Which operators carry a lower bound: 8 electrons in 6 orbitals of ketene with its C2–O bond stretched to 2.00 Å

Ketene (C₂H₂O, SMILES C=C=O, with its heavy atoms numbered from the left), with its C2–O bond stretched from 1.16 to 2.00 Å. It lies in the yz plane. Bond lengths in Å: C1–C2 1.29. We keep 8 electrons in 6 atom-centred combinations of RHF/6-31G orbitals, and freeze the other 14. They are 1 = s(O), 2 = py(O), 3 = px(O), 4 = px(C1), 5 = px(C2), 6 = py(C2).

Let a_p and b_p remove an up and a down electron from orbital p, and E_pq = a_p†a_q + b_p†b_q. Then H = Σ h_pq E_pq + ½ Σ (pq|rs) (E_pq E_rs − δ_qr E_ps) is defined by these rounded integrals, with h_pq = h_qp and (pq|rs) = (qp|rs) = (rs|pq). Any others are set to zero. That can drop small repulsion integrals, apart from their mean field, which we add to h. With that and the rounding, this H is only a model of the active space. Energies are in millihartree.
h11 = −5051, h22 = −4379, h33 = −4386, h44 = −1705, h55 = −2248, h66 = −2201, h26 = 6, h34 = −11, h35 = −3, h45 = −130
(11|11) = 798, (11|22) = 762, (11|33) = 763, (11|44) = 155, (11|55) = 250, (11|66) = 247, (22|22) = 786, (22|33) = 709, (22|44) = 155, (22|55) = 249, (22|66) = 248, (33|33) = 789, (33|44) = 155, (33|55) = 251, (33|66) = 246, (44|44) = 614, (44|55) = 335, (44|66) = 339, (55|55) = 631, (55|66) = 555, (66|66) = 608
(12|12) = 155, (13|13) = 155, (23|23) = 39, (45|45) = 5, (46|46) = 2, (56|56) = 31
(11|26) = −9, (11|34) = 4, (11|35) = −7, (11|45) = −4, (22|26) = −9, (22|34) = 3, (22|35) = −6, (22|45) = −4, (33|26) = −8, (33|34) = 4, (33|35) = −7, (33|45) = −4, (44|26) = −4, (44|34) = 2, (44|35) = −3, (44|45) = −11, (55|26) = −6, (55|35) = −5, (55|45) = −10, (66|26) = −7, (66|35) = −4, (66|45) = −11
(12|16) = −3, (13|15) = −3

E₀ is the lowest energy of this finite-basis H for 8 electrons with total spin 0. ⟨H⟩ is linear in the moments γ_pq = ⟨E_pq⟩ and Γ(pq|rs) = ⟨E_pq E_rs⟩ − δ_qr γ_ps, the spin-free one- and two-electron reduced density matrices (RDMs). As H is real, we can take the state to be real, with γ_pq = γ_qp and Γ(pq|rs) = Γ(rs|pq) = Γ(qp|sr). Minimizing ⟨H⟩ over all values of the moments that meet a chosen set of necessary conditions is a semidefinite program, and gives a lower bound (the variational 2-RDM method, or bootstrap).

Our operators are the excitations E_pq, the triplet excitations M_pq = √6 b_p†a_q, the singlet pairs S_pq = b_q a_p + b_p a_q, the triplet pairs T_pq = √6 a_q a_p, the hole pairs S† and T†, and c_p = √2 a_p and c†. The square roots only clear fractions. Averaging a state over all directions of its spin leaves γ and Γ unchanged, so we always do so, for trial states too. Then γ and Γ determine the averages of our operators' products. Normal ordering gives
⟨E_pq†E_rs⟩ = δ_pr γ_qs + Γ(qp|rs)
⟨M_pq†M_rs⟩ = 3δ_pr γ_qs − Γ(qp|rs) − 2Γ(qs|rp)
⟨S_pq†S_rs⟩ = Γ(pr|qs) + Γ(ps|qr)
⟨T_pq†T_rs⟩ = Γ(pr|qs) − Γ(ps|qr)
For holes, add 2δ_pq w_rs + 2δ_rs w_pq − δ_ps w_rq − δ_rq w_ps to each Γ(pq|rs), where w = δ − γ.

The N-representability conditions that we impose are:
- Sum rules, two for the number of electrons and one for the total spin: R = Σ γ_pp − 8, R_pq = Σ_r Γ(pq|rr) − 7γ_pq and V_pq = Σ_r Γ(pr|rq) + 2γ_pq are zero.
- Box bounds: 0 ≤ γ_pp ≤ 2, 0 ≤ Γ(pp|qq) ≤ 4, and any other γ is within ±1 and Γ within ±2.
- ⟨A†A⟩ ≥ 0 for each single operator A above.
- The square O†O has ⟨O†O⟩ ≥ 0 for every real combination O of the operators in a chosen basis, so that their moment matrix ⟨A†B⟩ is positive semidefinite. It has a block for each type of operator, and the constant 1 counts as type E. Complete blocks give the P (S, T), Q (S†, T†) and G (E, M) conditions.

This H is small enough to diagonalize, so we do that first. To make a trial state, we take the main kets of the exact lowest state, and optimize and round their amplitudes. This trial state, which we don't normalize, gives an upper bound. In its kets, pq creates the singlet pair a_p†b_q† + a_q†b_p†, and pp creates a_p†b_p†.
ψ = 100|11 22 33 45⟩ + 71|11 22 33 44⟩ + 61|11 22 33 55⟩ + 13|11 26 33 45⟩ + 10|11 26 33 44⟩ − 9|11 22 34 55⟩ + 8|11 22 35 44⟩ + 7|11 26 33 55⟩ − 3|11 22 33 66⟩
Its energy is U ≈ −18436.326, and its correlation energy, counted from the determinant of its most occupied natural orbitals, is 30. The orbitals hold 2.00, 1.97, 1.99, 1.05, 0.96 and 0.03 electrons. By the gap we mean U minus the lower bound, and by a gain or loss a rise or fall of the lower bound. We also use E₀ to judge our progress and decide when to stop.

We start with all 157 operators in the basis. The bound is then −18436.626, and the gap is 0.300. Adding the T1 and T2 conditions as well, ⟨O†O + OO†⟩ ≥ 0 for every cubic O, would leave 0.271. The question is which of our operators the bound needs, if we let the gap grow to a limit of about 12.9. Choices are made before rounding, and ties or very near ties are broken arbitrarily. Gains, losses and computed bounds follow from the rounded gaps, so a very small gain or loss shows as zero. Moments, matrix entries, weights and other diagnostics are each rounded from unrounded values, so they can disagree in the last digits, or show as zero when small. Numbers are computed in floating point unless they are called proved. Proved bounds are rounded outwards, and the windows between them come from the printed numbers, as do percentages. By the minimizer we mean the optimal moments, taken near their analytic centre if they aren't unique.

Leaving aside the smallest blocks:
block | operators | gap without it | gap with no other block
E | 37 | 0.953 | 26.11
M | 36 | 0.329 | 5.20
S | 21 | 0.762 | 697
S† | 21 | 0.418 | 209.9
T | 15 | 0.300 | 1095
T† | 15 | 0.389 | 1072

The dual solution is a certificate: it writes ⟨H⟩ as the bound plus nonnegative terms, such as weighted squares. A term's slack is its value in ψ, so the slacks add up to the gap and show where the bound, or ψ, falls short. In a tight certificate, an operator's square can therefore have a large weight only if the operator nearly annihilates ψ. A certificate's split into squares isn't unique, so squares that we quote in different places can come from different splits.

These are some of the certificate's main squares:
weight | operator | slack
164 | M55 + 0.9 M33 + 0.89 M22 + 0.88 M44 + … | 0.002
83 | E55 − 0.91 E44 + 0.68 E45 − 0.58 E54 + … | 0.02
18 | M45 − 0.9 M66 − 0.87 M33 − 0.87 M44 + … | 0.01
14 | S44 − 0.85 S45 − 0.41 S26 + 0.23 S55 + … | 0.01
7.9 | S44† − 0.81 S26† + 0.68 S45† − 0.45 S34† + … | 0.01
The sum M44 + M55 is √6 times the spin-lowering operator of px(C1) and px(C2) together, whose spins largely cancel: its square averages to 0.029 in ψ, against 2.1 for M55 alone.
The operator E55 − E54 takes an electron from the antibonding combination of px(C2) and px(C1), φ5 − φ4 (where φ_p is orbital p), which holds only 0.09 electrons. So its square averages to only 0.28 in ψ, against 1.2 for E55 alone.
To see why M45 and M44 go together, note that M45|11 22 33 55⟩ = M44|11 22 33 45⟩. These kets have amplitudes 61 and 100 in ψ, so they cancel in M45 − 0.61 M44. Its square averages to 0.023 in ψ, against 0.78 for M45 alone.

Losses from leaving out sum rules instead: the R_pp → 0.000; the other R_pq → 0.000; the spin rules → 0.004; all but R → 0.078.

We first remove the whole of blocks M, T, c and c†, which leaves a gap of 0.329. We then try removing each operator in turn, and drop E11, E12, E13, E14, E15, E16, E21, E23, E31, E36, E41, E51, E61, E62, E63, E64, S11, S12, S13, S14, S15, S16, S23, S33, S36, S12†, S13†, S14†, S15†, S16†, S24†, S46†, S56†, S66†, T14†, T26†, T34† and T46†, which add little. That leaves a gap of 0.389. From here we remove one operator at a time. Removing an operator is like adding an infinite ε to its diagonal entry in the moment matrix. As ε grows, the bound falls at the rate Z, the operator's diagonal entry in the certificate's Gram matrix. But Z shrinks as other operators take over, at first over the range r = −Z/(dZ/dε). So Zr is a rough guide to the loss. It is usually too low, and far too low if the others can't take over fully. One extra solve gives Z and r for every operator, from the interior-point solver's Hessian on the central path at a barrier weight of gap/200. The first time, we try every removal by solving again. After that we try the four with the least Zr, five at random, and those that lost least when last tried. We take the one that loses least, and the tables show it with a random sample of the others that we tried.

Next we remove these, with the gap after each: S22 → 0.400; E33 → 0.411; T24† → 0.416; E32 → 0.417; S24 → 0.435; E52 → 0.446; T56† → 0.469; S34 → 0.494; S34† → 0.505; T35† → 0.517; T45† → 0.517; S35 → 0.528.

With 44 operators left, the gap is 0.528. We try 15 removals, and show 9.
operator | Z | r | Zr | loss
1 | 832 | 0.000030 | 0.025 | 0.460
E25 | 52 | 0.0042 | 0.22 | 0.159
E53 | 1.1 | 0.10 | 0.11 | 0.799
S26 | 0.37 | 0.054 | 0.020 | 0.039
S11† | 164 | 0.00017 | 0.028 | 644
S25† | 21 | 0.019 | 0.40 | 0.134
S36† | 44 | 0.0089 | 0.39 | 12.41
S45† | 16 | 0.22 | 3.5 | 3.23
T15† | 33 | 0.00011 | 0.004 | 12.00
We remove S26, which takes a singlet pair from py(O) and py(C2).
The new minimizer has Γ(56|56) = −0.021 (−0.012 in ψ; coefficient 31 in ⟨H⟩, counting every term with this moment) and Γ(26|66) = 0.0025 (0.0000 in ψ; coefficient −14 in ⟨H⟩). For A = S66, B = S26 and C = S55,
⟨A†A⟩ = 2Γ(66|66) = 0.00325
⟨A†B⟩ = 2Γ(26|66) = 0.0050, ⟨B†B⟩ = Γ(22|66) + Γ(26|62) = 0.066
⟨A†C⟩ = 2Γ(56|56) = −0.0413, ⟨B†C⟩ = 2Γ(25|65) = 0.005, ⟨C†C⟩ = 2Γ(55|55) = 0.524
So O = A − 0.1B + 0.08C has ⟨O†O⟩ = −0.00042, against 0.0013 in ψ.

With 43 operators left, the gap is 0.567. We try 13 removals, and show 6.
operator | Z | r | Zr | loss
E24 | 3.3 | 0.010 | 0.033 | 0.062
E34 | 44 | 0.0034 | 0.15 | 4.14
E35 | 97 | 0.0026 | 0.25 | 14.05
E42 | 0.36 | 0.15 | 0.054 | 0.107
S26† | 1.4 | 0.087 | 0.12 | 12.29
T15† | 32 | 0.00012 | 0.004 | 12.00
We remove E24, which moves an electron from px(C1) to py(O).
The new minimizer has Γ(24|65) = −0.037 (0.00 in ψ; coefficient 0 in ⟨H⟩), γ44 = 1.054, γ55 = 0.96, γ66 = 0.034, Γ(24|42) = −1.038, Γ(24|56) = −0.12, Γ(56|56) = −0.02 and Γ(56|65) = −0.018. For O = E24 + 0.8 E56 + 0.1 E65,
⟨O†O⟩ = [γ44 + Γ(24|42)] + 0.64[γ66 + Γ(56|65)] + 0.01[γ55 + Γ(56|65)] + 1.6Γ(24|65) + 0.2Γ(24|56) + 0.16Γ(56|56) = 0.016 + 0.010 + 0.009 − 0.059 − 0.024 − 0.003 = −0.051, against 0.018 in ψ.

With 42 operators left, the gap is 0.629. We try 12 removals, and show 9.
operator | Z | r | Zr | loss
E42 | 0.43 | 0.23 | 0.10 | 0.097
E44 | 121 | 0.00078 | 0.094 | 39.2
E56 | 3.1 | 0.016 | 0.050 | 1.046
S23† | 297 | 0.00016 | 0.048 | 12.36
S25† | 22 | 0.024 | 0.53 | 0.177
S36† | 48 | 0.011 | 0.53 | 12.43
T12† | 204 | 0.000030 | 0.006 | 1.274
T15† | 32 | 0.00013 | 0.004 | 12.00
T16† | 57 | 0.000090 | 0.005 | 1.274
We remove E42, which moves an electron from py(O) to px(C1). That makes E55 matter more: its loss rises from 6.61 to 9.93.
The new minimizer has Γ(24|46) = −0.124 (−0.134 in ψ; coefficient 0 in ⟨H⟩) and Γ(46|56) = −0.045 (−0.020 in ψ; coefficient 0 in ⟨H⟩). For A = E46, B = E42 and C = E65,
⟨A†A⟩ = γ66 + Γ(46|64) = 0.0162
⟨A†B⟩ = γ26 + Γ(24|46) = 0.129, ⟨B†B⟩ = γ22 + Γ(24|42) = 0.93
⟨A†C⟩ = Γ(46|56) = −0.045, ⟨B†C⟩ = Γ(24|65) = −0.03, ⟨C†C⟩ = γ55 + Γ(56|65) = 0.94
So O = A − 0.14B + 0.04C has ⟨O†O⟩ = −0.0035, against 0.0011 in ψ.

With 41 operators left, the gap is 0.726. We try 14 removals, and show 5.
operator | Z | r | Zr | loss
E43 | 0.23 | 0.33 | 0.076 | 0.233
E65 | 1.8 | 0.88 | 1.6 | 1.302
S66 | 67 | 0.14 | 9.4 | 8.49
S25† | 20 | 0.022 | 0.44 | 0.187
T16† | 56 | 0.00010 | 0.006 | 11.29
We remove S25†, which puts a singlet pair into py(O) and px(C2). That makes the constant matter more: its loss rises from 0.467 to 1.316.
The new minimizer has Γ(23|56) = 0.03 (−0.01 in ψ; coefficient 0 in ⟨H⟩). For A = S36† and B = S25†,
⟨A†A⟩ = 2 − γ33 − γ66 + Γ(33|66) + Γ(36|63) = 0.01
⟨A†B⟩ = Γ(23|56) + Γ(26|53) = 0.059, ⟨B†B⟩ = 2 − γ22 − γ55 + Γ(22|55) + Γ(25|52) = 0.02
So O = A − 0.9B has ⟨O†O⟩ = −0.080, against 0.0006 in ψ.

Next we remove T25†, which leaves a gap of 0.913.

With 39 operators left, the gap is 0.913. We try 12 removals, and show 7.
operator | Z | r | Zr | loss
E22 | 111 | 0.0013 | 0.14 | 19.16
E43 | 0.29 | 0.24 | 0.070 | 0.264
S25 | 1.0 | 0.72 | 0.72 | 0.814
S26† | 1.0 | 0.12 | 0.12 | 12.22
S35† | 16 | 0.0011 | 0.018 | 22.84
S36† | 0.47 | 0.011 | 0.005 | 12.26
T15† | 31 | 0.00020 | 0.006 | 12.66
We remove E43, which moves an electron from px(O) to px(C1). That makes E55 matter more: its loss rises from 10.63 to 14.71.

With 38 operators left, the gap is 1.177. We try 10 removals, and show 8.
operator | Z | r | Zr | loss
E25 | 70 | 0.017 | 1.2 | 0.848
E46 | 7.7 | 0.037 | 0.28 | 1.150
E65 | 1.5 | 0.73 | 1.1 | 1.176
S25 | 1.0 | 0.74 | 0.74 | 0.844
S36† | 0.57 | 0.011 | 0.006 | 12.25
S55† | 3.7 | 0.013 | 0.048 | 0.373
T16† | 40 | 0.00022 | 0.009 | 11.29
T36† | 0.20 | 0.039 | 0.008 | 7.51
We remove S55†, which puts a singlet pair into px(C2). That makes S44† matter more: its loss rises from 1.82 to 2.90.
The new minimizer has Γ(24|65) = 0.30 (0.00 in ψ; coefficient 0 in ⟨H⟩). For A = S26†, B = S55† and C = S45†,
⟨A†A⟩ = 2 − γ22 − γ66 + Γ(22|66) + Γ(26|62) = 0.07
⟨A†B⟩ = 2Γ(25|65) = 0.01, ⟨B†B⟩ = 4 − 4γ55 + 2Γ(55|55) = 0.69
⟨A†C⟩ = Γ(24|65) + Γ(25|64) = 0.31, ⟨B†C⟩ = −2γ45 + 2Γ(45|55) = −1.00, ⟨C†C⟩ = 2 − γ44 − γ55 + Γ(44|55) + Γ(45|54) = 1.38
So O = A − 0.9B − 0.8C has ⟨O†O⟩ = −0.44, against 0.088 in ψ.

With 37 operators left, the gap is 1.550. We try 14 removals, and show 8.
operator | Z | r | Zr | loss
1 | 2456 | 0.00038 | 0.93 | 32.4
E25 | 63 | 0.040 | 2.5 | 1.029
E55 | 356 | 0.025 | 8.9 | 43.8
E56 | 11 | 0.032 | 0.35 | 1.370
S46 | 6.8 | 0.048 | 0.33 | 1.370
S36† | 0.70 | 0.012 | 0.008 | 12.26
T16† | 41 | 0.00029 | 0.012 | 11.30
T36† | 0.25 | 0.037 | 0.009 | 7.52
We remove E25, which moves an electron from px(C2) to py(O).
The new minimizer has Γ(25|64) = 0.16 (0.00 in ψ; coefficient 0 in ⟨H⟩), γ55 = 0.97, γ66 = 0.04, Γ(25|52) = −0.96 and Γ(46|64) = −0.03. For O = E25 − E46,
⟨O†O⟩ = [γ55 + Γ(25|52)] + [γ66 + Γ(46|64)] − 2Γ(25|64) = 0.01 + 0.01 − 0.32 = −0.30, against 0.024 in ψ.

Next we remove S25, which leaves a gap of 2.579.

With 35 operators left, the gap is 2.579. We try 11 removals, and show 6.
operator | Z | r | Zr | loss
E22 | 147 | 0.0067 | 1.0 | 19.91
E56 | 12 | 0.029 | 0.35 | 3.02
E65 | 0.40 | 0.62 | 0.25 | 0.48
S55 | 8.2 | 0.38 | 3.1 | 14.99
S56 | 37 | 0.015 | 0.56 | 3.02
T15† | 44 | 0.00046 | 0.020 | 12.71
We remove E65, which moves an electron from px(C2) to py(C2).
The new minimizer has Γ(46|56) = −0.114 (−0.02 in ψ; coefficient 0 in ⟨H⟩), Γ(46|64) = −0.035 (−0.018 in ψ; coefficient 2 in ⟨H⟩), Γ(56|56) = −0.08 (−0.01 in ψ; coefficient 31 in ⟨H⟩), γ55 = 0.97, γ66 = 0.040, Γ(46|65) = −0.009 and Γ(56|65) = −0.026. For O = E46 + 0.6 E56 + 0.2 E65,
⟨O†O⟩ = [γ66 + Γ(46|64)] + 0.36[γ66 + Γ(56|65)] + 0.04[γ55 + Γ(56|65)] + 1.2Γ(46|65) + 0.4Γ(46|56) + 0.24Γ(56|56) = 0.005 + 0.005 + 0.038 − 0.011 − 0.046 − 0.019 = −0.028, against 0.031 in ψ.

With 34 operators left, the gap is 3.06. We try 12 removals, and show 9.
operator | Z | r | Zr | loss
E34 | 46 | 0.024 | 1.1 | 25.89
E44 | 228 | 0.0069 | 1.6 | 58.7
E56 | 10 | 0.037 | 0.37 | 2.92
S46 | 7.1 | 0.017 | 0.12 | 2.92
S36† | 0.84 | 0.019 | 0.016 | 12.05
S44† | 54 | 0.33 | 18 | 2.43
S45† | 20 | 0.79 | 16 | 2.27
T16† | 39 | 0.00059 | 0.023 | 13.67
T36† | 0.52 | 0.032 | 0.017 | 12.05
We remove S45†, which puts a singlet pair into px(C1) and px(C2). That makes E44 matter more: its loss rises from 58.7 to 87.9.
The new minimizer has Γ(24|64) = −0.10 (0.00 in ψ; coefficient 0 in ⟨H⟩). For A = S44†, B = S26† and C = S45†,
⟨A†A⟩ = 4 − 4γ44 + 2Γ(44|44) = 0.48
⟨A†B⟩ = 2Γ(24|64) = −0.20, ⟨B†B⟩ = 2 − γ22 − γ66 + Γ(22|66) + Γ(26|62) = 0.08
⟨A†C⟩ = −2γ45 + 2Γ(44|45) = −0.88, ⟨B†C⟩ = Γ(24|65) + Γ(25|64) = 0, ⟨C†C⟩ = 2 − γ44 − γ55 + Γ(44|55) + Γ(45|54) = 1.39
So O = A + 0.8B + 0.6C has ⟨O†O⟩ = −0.34, against 0.055 in ψ.

With 33 operators left, the gap is 5.33. We try 12 removals, and show 7.
operator | Z | r | Zr | loss
E55 | 301 | 0.022 | 6.6 | 71.9
E56 | 21 | 0.082 | 1.7 | 3.31
S46 | 11 | 0.12 | 1.3 | 3.31
S56 | 49 | 0.064 | 3.1 | 3.31
S44† | 0.43 | 0.71 | 0.31 | 0.49
T13† | 111 | 0.00045 | 0.050 | 12.72
T36† | 0.85 | 0.034 | 0.029 | 11.87
We remove S44†, which puts a singlet pair into px(C1).
The new minimizer has Γ(34|54) = −0.141 (−0.03 in ψ; coefficient 0 in ⟨H⟩), γ33 = 1.99, γ44 = 1.06, γ55 = 0.95, Γ(33|55) = 1.88, Γ(35|53) = −0.93 and Γ(44|44) = 0.36. For O = S35† + 0.5 S44†,
⟨O†O⟩ = [2 − γ33 − γ55 + Γ(33|55) + Γ(35|53)] + 0.25[4 − 4γ44 + 2Γ(44|44)] + 2Γ(34|54) = 0.010 + 0.120 − 0.282 = −0.152, against 0.071 in ψ.

With 32 operators left, the gap is 5.82. We try 10 removals, and show 6.
operator | Z | r | Zr | loss
E34 | 58 | 0.065 | 3.8 | 35.4
E44 | 284 | 0.012 | 3.4 | 88.0
E56 | 20 | 0.082 | 1.6 | 3.22
S46 | 11 | 0.11 | 1.2 | 3.22
S36† | 1.8 | 0.018 | 0.032 | 11.88
T36† | 0.77 | 0.041 | 0.032 | 11.88
We remove E56, which moves an electron from py(C2) to px(C2).
The new minimizer has Γ(46|65) = −0.12 (−0.01 in ψ; coefficient 0 in ⟨H⟩), γ66 = 0.05, Γ(46|64) = −0.05 and Γ(56|65) = −0.02. For O = E46 + 0.9 E56,
⟨O†O⟩ = [γ66 + Γ(46|64)] + 0.81[γ66 + Γ(56|65)] + 1.8Γ(46|65) = 0.000 + 0.024 − 0.216 = −0.192, against 0.004 in ψ.

Next we remove these, with the gap after each: E46 → 9.04; S46 → 9.04; S56 → 9.04.

Every removal that we try now would take the gap past our limit, so we stop. A check of all the removals shows that the cheapest, of E53, would raise it to 12.91. We end with these 28 operators, for which the bound is −18445.37 and the gap is 9.04:
Block E: 1, E22, E26, E34, E35, E44, E45, E53, E54, E55, E66
Block S: S44, S45, S55, S66
Block S†: S11†, S22†, S23†, S26†, S33†, S35†, S36†
Block T†: T12†, T13†, T15†, T16†, T23†, T36†

Losses don't add. Two operators that can stand in for each other lose more together than the sum, and two that need each other lose less. We try a random 40 of the 194 pairs that share an orbital or a block. These are the three that lose most relative to the sum, the two that lose least, and three more at random:
A | B | without A | without B | without both
1 | E22 | 51.3 | 19.78 | 121.7
1 | E53 | 51.3 | 3.87 | 65.9
E26 | E44 | 89.9 | 86.5 | 146.5
E35 | T15† | 57.3 | 12.74 | 68.9
E45 | S45 | 24.3 | 16.64 | 111.3
E66 | T16† | 79.3 | 13.86 | 84.3
S44 | S45 | 19.06 | 16.64 | 20.72
S36† | T23† | 11.60 | 11.60 | 11.60

For comparison, a greedy search upwards from an empty basis picks these, with the gap after each: S11†, S22† and S33† → 531; S55 and S66 → 469; c3† and c5† → 411; the constant and E26 → 354; S45 → 331; S44 → 289.3; S35† → 270.0; S26† → 251.3; E44 → 237.3; E54 → 160.4; E66 → 135.7; E35 → 120.1; E34 and E55 → 74.2; E45 → 48.1; E22 → 39.6; M11 and M26 → 24.39; M35 → 11.52; E11 → 10.08; E53 → 9.03; E43 → 8.18; E62 → 7.94.

For a proof in whole numbers, we take the conditions that we chose, and leave out operators or split blocks wherever that loses little. We then search for whole numbers near their sum-of-squares certificate for 4⟨H⟩, by lattice reduction and simulated annealing, having found nothing good enough for 2⟨H⟩. Each Gram matrix Z below is given by its lower triangle. It is positive semidefinite, since in Gaussian elimination every pivot is positive, and so Σ Z_AB ⟨A†B⟩ ≥ 0.

1: 6876
E55: −2211 1034
E44: −1849 276 886
E35: −364 103 63 662
E26: −92 24 32 0 529
E66: −1161 415 201 67 20 320
E22: −1231 403 262 57 −70 284 296
E34: 57 −16 −8 0 0 −16 −4 172
E54: −85 −163 261 18 0 −76 −39 0 156
E45: −253 291 −131 −11 0 48 39 0 −110 152
E53: 203 −83 −35 0 0 −43 −41 0 11 −18 8
Pivots: 6876, 323, 75, 610, 528, 50, 1.9, 68, 0.18, 0.08, 0.16

S45: 100
S66: 0 75
S55: −76 31 72
S44: −79 2 60 63
Pivots: 100, 75, 1.4, 0.01

S22†: 698
S11†: 155 677
S33†: 39 155 673
S35†: 0 −6 6 9
S26†: 41 −6 0 0 8
Pivots: 698, 643, 637, 8.9, 5.2

S23†: 1440
S36†: 8 3
Pivots: 1440, 3.0

T12†: 1234
T16†: 12 89
Pivots: 1234, 89

T13†: 893
T15†: 12 30
Pivots: 893, 30

T23†: 1274
T36†: −8 1
Pivots: 1274, 0.95

Single squares, with |O|² = O†O: 226|E25|² + 251|M26|² + 342|S56|² + 337|S15†|² + 81|S14†|² + 1604|S13†|² + 1773|S12†|² + 281|T35†|² + 456|T26†|²
Sum rules: −2014 R + 242 R11 − 201 R22 − 96 R26 + 323 R33 + 32 R34 − 80 R35 + 297 R44 − 32 R45 + 391 R55 + 657 R66 + 81 V22 − 91 V33 − 81 V44 − 307 V55 + 89 V66
Subtract the averages of all these from 4⟨H⟩. For example, these coefficients of 4⟨H⟩ split as follows:
γ45: −1040 = −1264 (E) + 224 (sum rules)
Γ(11|45): −32 = −32 (sum rules)
Γ(12|21): 620 = 1773 (single squares) − 1234 (T†) + 81 (sum rules)
Γ(13|31): 620 = 1604 (single squares) − 893 (T†) − 91 (sum rules)
Γ(22|45): −32 = −32 (sum rules)
Γ(23|32): 156 = 1440 (S†) − 1274 (T†) − 10 (sum rules)
Γ(33|45): −32 = −32 (sum rules)
The remainder is −67238 − 3255γ11 − 10Γ(11|33) + 6Γ(22|66), which by the box bounds is at least −73788.
So E₀ ≥ −73788/4. The computed bound was −18445.37, so this shorter proof gives up 1.63.

With the trial state, we have proved −18447.00 ≤ E₀ ≤ −18436.32, a window of 10.68, or 36% of ψ's correlation energy. Our earlier diagonalization gave E₀ ≈ −18436.60, so the lower bound is off by 10.40 and the upper by 0.28.